Local energies for hard-core bosons on a graph of seven sites and 14 bonds

The bonds ⟨ij⟩ are 1–2, 1–3, 1–4, 2–3, 2–4, 2–5, 3–4, 3–6, 4–5, 4–6, 4–7, 5–6, 5–7, 6–7. N bosons, at most one to a site, have H = Σ [V nᵢnⱼ − t(bᵢ†bⱼ + bⱼ†bᵢ)]. Enclose the lowest eigenvalue E₀ for
  (a) N = 2; t = 2; V = 1
  (b) N = 2; t = 2 on 2–3, 5–6 and 1 elsewhere; V = 6 on 1–4, 4–7, 3 on 1–2, 1–3, 2–5, 3–6, 5–7, 6–7 and −2 elsewhere
  (c) N = 2; t = 2; V = 3

Bounds are rounded outwards (lower ones down, upper ones up). Percentages come from the rounded numbers as printed.

(a) No off-diagonal element is positive, so by Perron–Frobenius some ground state is nonnegative and has every symmetry. Up to the site permutations (2 3)(5 6) and (1 7)(2 5)(3 6), the amplitudes (with their weights) are ψ₁ on 1100000 (4), ψ₂ on 1001000 (2), ψ₃ on 1000100 (4), ψ₄ on 1000001 (1), ψ₅ on 0110000 (2), ψ₆ on 0101000 (4), ψ₇ on 0100100 (2), ψ₈ on 0100010 (2). The weight w counts the configurations that share an amplitude. H is symmetric for the squared norm Σ wψ², and ⟨H⟩ = Σ wψ(Hψ)/Σ wψ². On the amplitudes, H acts as
  (Hψ)₁ = −ψ₁ − 2ψ₂ − 2ψ₃ − 2ψ₅ − 2ψ₆
  (Hψ)₂ = −4ψ₁ + ψ₂ − 4ψ₃ − 2ψ₄ − 4ψ₆
  (Hψ)₃ = −2ψ₁ − 2ψ₂ − 2ψ₃ − 2ψ₄ − 2ψ₆ − 2ψ₇ − 2ψ₈
  (Hψ)₄ = −4ψ₂ − 8ψ₃
  (Hψ)₅ = −4ψ₁ + ψ₅ − 4ψ₆ − 4ψ₈
  (Hψ)₆ = −2ψ₁ − 2ψ₂ − 2ψ₃ − 2ψ₅ − 3ψ₆ − 2ψ₇ − 2ψ₈
  (Hψ)₇ = −4ψ₃ − 4ψ₆ + ψ₇ − 4ψ₈
  (Hψ)₈ = −4ψ₃ − 4ψ₅ − 4ψ₆ − 4ψ₇
The row sums are −9, −13, −14, −12, −11, −15, −11, −16, so E₀ ≥ −16 (Gershgorin).

For any positive ψ, the lowest level is a weighted average of the entry-by-entry ratios Hψ/ψ, as the overlap of ψ with that nonnegative ground state shows. So the least ratio is a lower bound (Barta), while ⟨H⟩ is an upper bound. ψ = (3, 4, 5, 4, 4, 5, 5, 6) gives Hψ = (−39, −56, −64, −56, −52, −69, −59, −76), with ratios of about −13, −14, −12.8, −14, −13, −13.8, −11.8, −12.67. The least gives E₀ ≥ −14, and ⟨H⟩ = (−468 − 448 − 1280 − 224 − 416 − 1380 − 590 − 912)/(36 + 32 + 100 + 16 + 32 + 100 + 50 + 72) = −953/73 ≤ −13.0547.

ψ = (10, 14, 16, 14, 13, 17, 15, 19) gives Hψ = (−130, −186, −210, −184, −171, −225, −193, −244), with ratios of about −13, −13.29, −13.125, −13.14, −13.15, −13.24, −12.87, −12.84. The least gives E₀ ≥ −93/7 ≥ −13.2858, and ⟨H⟩ = (−5200 − 5208 − 13440 − 2576 − 4446 − 15300 − 5790 − 9272)/(400 + 392 + 1024 + 196 + 338 + 1156 + 450 + 722) ≤ −13.0893.

Hence −13.2858 ≤ E₀ ≤ −13.0893, a gap of 1.5% of the trial energy's depth below the best unsymmetrized configuration (at 0). Numerically (uncertified) E₀ ≈ −13.0913, so the lower bound has 99% of the slack.

(b) Now
  (Hψ)₁ = ψ₁ − ψ₂ − ψ₃ − ψ₅ − ψ₆
  (Hψ)₂ = −2ψ₁ + 6ψ₂ − 2ψ₃ − ψ₄ − 2ψ₆
  (Hψ)₃ = −ψ₁ − ψ₂ − 2ψ₃ − ψ₄ − ψ₆ − ψ₇ − ψ₈
  (Hψ)₄ = −2ψ₂ − 4ψ₃
  (Hψ)₅ = −2ψ₁ − 2ψ₅ − 2ψ₆ − 2ψ₈
  (Hψ)₆ = −ψ₁ − ψ₂ − ψ₃ − ψ₅ − 5ψ₆ − ψ₇ − ψ₈
  (Hψ)₇ = −2ψ₃ − 2ψ₆ + 3ψ₇ − 4ψ₈
  (Hψ)₈ = −2ψ₃ − 2ψ₅ − 2ψ₆ − 4ψ₇
The row sums are −3, −1, −8, −6, −8, −11, −5, −10, so E₀ ≥ −11.

ψ = (2, 2, 4, 3, 4, 6, 4, 5) gives Hψ = (−14, −15, −30, −20, −34, −51, −28, −44), with ratios of about −7, −7.5, −7.5, −6.67, −8.5, −8.5, −7, −8.8. The least gives E₀ ≥ −44/5 = −8.8, and ⟨H⟩ = (−112 − 60 − 480 − 60 − 272 − 1224 − 224 − 440)/(16 + 8 + 64 + 9 + 32 + 144 + 32 + 50) = −2872/355 ≤ −8.0901.

ψ = (6, 6, 11, 7, 14, 20, 12, 17) gives Hψ = (−45, −45, −90, −56, −114, −166, −94, −138), with ratios of about −7.5, −7.5, −8.18, −8, −8.14, −8.3, −7.83, −8.12. The least gives E₀ ≥ −83/10 = −8.3, and ⟨H⟩ = (−1080 − 540 − 3960 − 392 − 3192 − 13280 − 2256 − 4692)/(144 + 72 + 484 + 49 + 392 + 1600 + 288 + 578) ≤ −8.1485.

Hence −8.3 ≤ E₀ ≤ −8.1485, a gap of 2.5% of the trial energy's depth below the best unsymmetrized configuration (at −2). Numerically E₀ ≈ −8.1535, so the lower bound has 97% of the slack.

(c) Now
  (Hψ)₁ = ψ₁ − 2ψ₂ − 2ψ₃ − 2ψ₅ − 2ψ₆
  (Hψ)₂ = −4ψ₁ + 3ψ₂ − 4ψ₃ − 2ψ₄ − 4ψ₆
  (Hψ)₃ = −2ψ₁ − 2ψ₂ − 2ψ₃ − 2ψ₄ − 2ψ₆ − 2ψ₇ − 2ψ₈
  (Hψ)₄ = −4ψ₂ − 8ψ₃
  (Hψ)₅ = −4ψ₁ + 3ψ₅ − 4ψ₆ − 4ψ₈
  (Hψ)₆ = −2ψ₁ − 2ψ₂ − 2ψ₃ − 2ψ₅ − ψ₆ − 2ψ₇ − 2ψ₈
  (Hψ)₇ = −4ψ₃ − 4ψ₆ + 3ψ₇ − 4ψ₈
  (Hψ)₈ = −4ψ₃ − 4ψ₅ − 4ψ₆ − 4ψ₇
The row sums are −7, −11, −14, −12, −9, −13, −9, −16, so E₀ ≥ −16.

ψ = (2, 3, 4, 4, 3, 4, 4, 5) gives Hψ = (−26, −39, −52, −44, −35, −46, −40, −60), with ratios of about −13, −13, −13, −11, −11.67, −11.5, −10, −12. The least gives E₀ ≥ −13, and ⟨H⟩ = (−208 − 234 − 832 − 176 − 210 − 736 − 320 − 600)/(16 + 18 + 64 + 16 + 18 + 64 + 32 + 50) = −1658/139 ≤ −11.9280.

ψ = (9, 13, 17, 16, 12, 15, 14, 19) gives Hψ = (−105, −157, −206, −188, −136, −183, −162, −232), with ratios of about −11.67, −12.08, −12.12, −11.75, −11.33, −12.2, −11.57, −12.21. The least gives E₀ ≥ −232/19 ≥ −12.2106, and ⟨H⟩ = (−3780 − 4082 − 14008 − 3008 − 3264 − 10980 − 4536 − 8816)/(324 + 338 + 1156 + 256 + 288 + 900 + 392 + 722) ≤ −11.9913.

Hence −12.2106 ≤ E₀ ≤ −11.9913, a gap of 1.8% of the trial energy's depth below the best unsymmetrized configuration (at 0). Numerically E₀ ≈ −11.9958, so the lower bound has 98% of the slack.